Bosons with frustrated hopping on the stacked kagome lattice at filling 1/3

Each site of the infinite stacked kagome lattice (kagome layers directly above one another) holds any number of bosons, n = b†b. A site has 4 in-plane bonds and 2 interlayer bonds.
H = Σ_in-plane K_ij + 0.1 Σ_interlayer K_ij + Σ u_i, with K_ij = b_i†b_j + h.c. and u = 10n(n − 1).
Bound e, the lowest energy per site at mean density ⟨n⟩ = 1/3.

Bounds and percentage ranges are rounded outwards (lower ends down, upper ends up). Gaps and other percentages come from the printed numbers.

Anderson's bound writes H as a sum of overlapping cluster Hamiltonians h, each at least its lowest level. A chemical potential handles the density: replacing u by v = u + 4.2n shifts e by 1.4. Each h conserves N = Σ n, so small N can be diagonalized (levels at or near the minimum are rounded down, to certified floors). For the tail of large N, h is bounded by a sum of one-site floors, since ±K_ij ≤ n_i + n_j.
An in-plane bond has h = K₁₂ + (5/21)(v₁ + v₂). On |0, 2⟩, |1, 1⟩, |2, 0⟩ it is [142/21, √2, 0; √2, 2, √2; 0, √2, 142/21]. For N = 0…2 the lowest levels are 0, −0.0001, 1.271. For whole n the floor is (50/21)n² − (50/21)n ≥ 0 on each end, so h ≥ 0 for all N.
An interlayer bond has 0.1 times the h of an in-plane bond.
So e ≥ −1.4 + 2 × (−0.0001) − 0.0001 ≥ −1.401.

Trial states bound e from above. The best Gutzwiller product of one-site states that was found has probabilities P(0), P(1), … ≈ 0.668, 0.330, 0.002, <0.001, … with |⟨b⟩| = 0.50; its phases are optimized over a 6-site cell. From its unrounded amplitudes, on-site energy 0.0319 and hopping −0.5548 give e ≤ −0.522. Products of clusters of 2 sites, holding 1/4 of the in-plane bonds, give −0.530. Those of 3 sites, holding 1/2 of the in-plane bonds, give −0.537.

In the table, a cluster's bonds first have equal weights within a class, each with its share of its ends. Then each u, n and bond gets its own weight. The chemical potential is optimized for every entry. Sectors up to the listed N (lower for a row's smaller clusters) are certified one by one. A star is all the bonds at one site. A star's rim is the bonds among its tips. An asterisk means that the tail's floor is reached, so a higher N could do better. Gaps from the reweighted bounds to −0.537 are relative to T = 0.567, the size of the hopping energy in the cluster product.
clusters | sites | N ≤ | states in the largest sector | e ≥ (equal) | e ≥ (reweighted) | gap | seconds
bonds | 2, 2 | 24 | 25 | −1.401 | −1.401 | 152% | 0.4
pairs of adjacent bonds of one class | 3, 3 | 4 | 15 | −1.401 | −1.401 | 152% | 0.1
triangles + interlayer bonds | 3, 2 | 4 | 15 | −0.751 | −0.734 | 35% | 0.1
4-rings | 4 | 5 | 56 | −1.369 | −1.369 | 147% | 0.08
stars | 7 | 8 | 3003 | −1.312* | −1.201* | 117% | 14
stars with their rims | 7 | 8 | 3003 | −1.245* | −0.637* | 18% | 13

For the stars with their rims, leaving the weights of n, of u or of the bonds unoptimized gives −0.641, −0.973 or −0.651. With all weights free, also making equivalent sites agree on every P(n) up to n = 4 adds nothing visible. Thus −0.637 ≤ e ≤ −0.537, and the Gutzwiller bound is too high by 2.6% to 21% of T.

With the hopping scaled by s, using reweighted stars with their rims:
s | e ≥ | Gutzwiller e ≤ | its largest |⟨b⟩|
1/4 | −0.156 | −0.124 | 0.48
1/2 | −0.314 (limited by the tail) | −0.253 | 0.49
3/4 | −0.474 (limited by the tail) | −0.386 | 0.50
5/4 | −0.803 (limited by the tail) | −0.663 | 0.51
3/2 | −0.976 (limited by the tail) | −0.807 | 0.51
2 | −1.389 (limited by the tail) | −1.104 | 0.52
As e is concave in s, the true hopping energy at s = 1 is at least (−1.389 + 0.537)/1 = −0.852 and at most (−0.537 + 0.156)/0.75 = −0.508.